Temple–Kato bounds from the top down for a linear rotor in an axial field

(a) A linear rotor has H = L² + V with V = (1/4) cos θ − 2 cos²θ, in units of its rotational constant. E₀ < E₁ < … are its levels among functions of θ alone. Starting from a crude lower bound on E₂, enclose E₁ and then E₀.
(b) As in (a), with V = cos θ − 2 cos²θ.

Bounds are rounded outwards (lower ones down, upper ones up), and energy variances are rounded up. Gaps and percentages come from the rounded numbers as printed.

(a) Here ∇²ψ = ψ″ + ψ′ cot θ, with weight sin θ. With c = cos θ ∈ [−1, 1], V = c/4 − 2c².

Without V, level n is n(n + 1). Since
  V + 9/4 = −2c² + c/4 + 9/4 = (c + 1)(9/4 − 2c) ≥ 0
min–max gives E₂ ≥ 6 − 9/4 = 15/4.

Write η for a state's mean energy and σ² for its variance. For χ = c, (H − 1)χ = −2c³ + c²/4 + c. Averaging over the normalized measure, ⟨cⁿ⁺²⟩/⟨cⁿ⟩ = (n + 1)/(n + 3) and odd moments vanish, so ⟨c²⟩ = 1/3, ⟨c⁴⟩ = 1/5 and ⟨c⁶⟩ = 1/7. Then
  ‖χ‖² = ⟨c²⟩ = 1/3
  (χ, (H − 1)χ) = ⟨−2c⁴ + c³/4 + c²⟩ = −2/5 + 1/3 = −1/15
  ‖(H − 1)χ‖² = ⟨4c⁶ − c⁵ − 63c⁴/16 + c³/2 + c²⟩ = 4/7 − 63/80 + 1/3 = 197/1680
so η₁ = 1 + (−1/15)/(1/3) = 4/5 and σ₁² = (197/1680)/(1/3) − (1/5)² = 873/2800. As (H − E₁)(H − 15/4) ≥ 0, E₁ ≥ 4/5 − (873/2800)/(15/4 − 4/5) = 1147/1652 > 0.6943.

Now E₁ ≥ 2/3 serves in Temple's inequality for the lowest level. For ψ = 1 − c/5 + 2c²/5, (H + 1)ψ = −4c⁴/5 + c³/2 + 3c²/4 − 7c/20 + 1/5. With ⟨c⁸⟩ = 1/9 as well,
  ‖ψ‖² = ⟨4c⁴/25 − 4c³/25 + 21c²/25 − 2c/5 + 1⟩ = 4/125 + 7/25 + 1 = 164/125
  (ψ, (H + 1)ψ) = ⟨−8c⁶/25 + 9c⁵/25 − 3c⁴/5 + 21c³/100 + 9c²/10 − 39c/100 + 1/5⟩ = −8/175 − 3/25 + 3/10 + 1/5 = 117/350
  ‖(H + 1)ψ‖² = ⟨16c⁸/25 − 4c⁷/5 − 19c⁶/20 + 131c⁵/100 − 43c⁴/400 − 13c³/40 + 169c²/400 − 7c/50 + 1/25⟩ = 16/225 − 19/140 − 43/2000 + 169/1200 + 1/25 = 746/7875
so η = −1 + (117/350)/(164/125) = −1711/2296 and σ² = (746/7875)/(164/125) − (585/2296)² < 0.00729. Thus E₀ ≥ −1711/2296 − 0.00729/(2/3 + 1711/2296) > −0.7504.

Since E₀ ≤ −1711/2296, also (H + 1711/2296)(H − E₁) ≥ 0, and χ gives Kato's E₁ ≤ 4/5 + (873/2800)/(4/5 + 1711/2296) = 3949/3942 < 1.0018.

So −0.7504 ≤ E₀ ≤ −0.7452, a gap of 0.35% of the zero-point energy (1.50). Numerically (uncertified) E₀ ≈ −0.74576. On the same scale the lower bound misses it by 0.31%, and the upper by 0.037%. The interval 0.6943 ≤ E₁ ≤ 1.0018, around the numerical 0.78607, is 20% of the numerical spacing.

(b) With c = cos θ ∈ [−1, 1], V = c − 2c².

Without V, level n is n(n + 1). Since
  V + 3 = −2c² + c + 3 = (c + 1)(3 − 2c) ≥ 0
min–max gives E₂ ≥ 6 − 3 = 3.

For χ = 1/3 + c, (H − 1)χ = −2c³ + c²/3 + 4c/3 − 1/3. Averaging over the normalized measure, ⟨cⁿ⁺²⟩/⟨cⁿ⟩ = (n + 1)/(n + 3) and odd moments vanish, so ⟨c²⟩ = 1/3, ⟨c⁴⟩ = 1/5 and ⟨c⁶⟩ = 1/7. Then
  ‖χ‖² = ⟨c² + 2c/3 + 1/9⟩ = 1/3 + 1/9 = 4/9
  (χ, (H − 1)χ) = ⟨−2c⁴ − c³/3 + 13c²/9 + c/9 − 1/9⟩ = −2/5 + 13/27 − 1/9 = −4/135
  ‖(H − 1)χ‖² = ⟨4c⁶ − 4c⁵/3 − 47c⁴/9 + 20c³/9 + 14c²/9 − 8c/9 + 1/9⟩ = 4/7 − 47/45 + 14/27 + 1/9 = 148/945
so η₁ = 1 + (−4/135)/(4/9) = 14/15 and σ₁² = (148/945)/(4/9) − (1/15)² = 548/1575. As (H − E₁)(H − 3) ≥ 0, E₁ ≥ 14/15 − (548/1575)/(3 − 14/15) = 166/217 > 0.764.

Now E₁ ≥ 3/4 serves in Temple's inequality for the lowest level. For ψ = 1 − c/2 + c²/2, (H + 1)ψ = −c⁴ + 3c³/2 + c² − c/2. With ⟨c⁸⟩ = 1/9 as well,
  ‖ψ‖² = ⟨c⁴/4 − c³/2 + 5c²/4 − c + 1⟩ = 1/20 + 5/12 + 1 = 22/15
  (ψ, (H + 1)ψ) = ⟨−c⁶/2 + 5c⁵/4 − 5c⁴/4 + 3c³/4 + 5c²/4 − c/2⟩ = −1/14 − 1/4 + 5/12 = 2/21
  ‖(H + 1)ψ‖² = ⟨c⁸ − 3c⁷ + c⁶/4 + 4c⁵ − c⁴/2 − c³ + c²/4⟩ = 1/9 + 1/28 − 1/10 + 1/12 = 41/315
so η = −1 + (2/21)/(22/15) = −72/77 and σ² = (41/315)/(22/15) − (5/77)² < 0.0846. Thus E₀ ≥ −72/77 − 0.0846/(3/4 + 72/77) > −0.986.

Since E₀ ≤ −72/77, also (H + 72/77)(H − E₁) ≥ 0, and χ gives Kato's E₁ ≤ 14/15 + (548/1575)/(14/15 + 72/77) = 1208/1079 < 1.120.

So −0.986 ≤ E₀ ≤ −0.935, a gap of 2.5% of the zero-point energy (2.04). Numerically (uncertified) E₀ ≈ −0.9634. On the same scale the lower bound misses it by 1.1%, and the upper by 1.4%. The interval 0.764 ≤ E₁ ≤ 1.120, around the numerical 0.9522, is 19% of the numerical spacing. Note that η₁ ≈ 0.9333 lies below E₁, so it is no upper bound.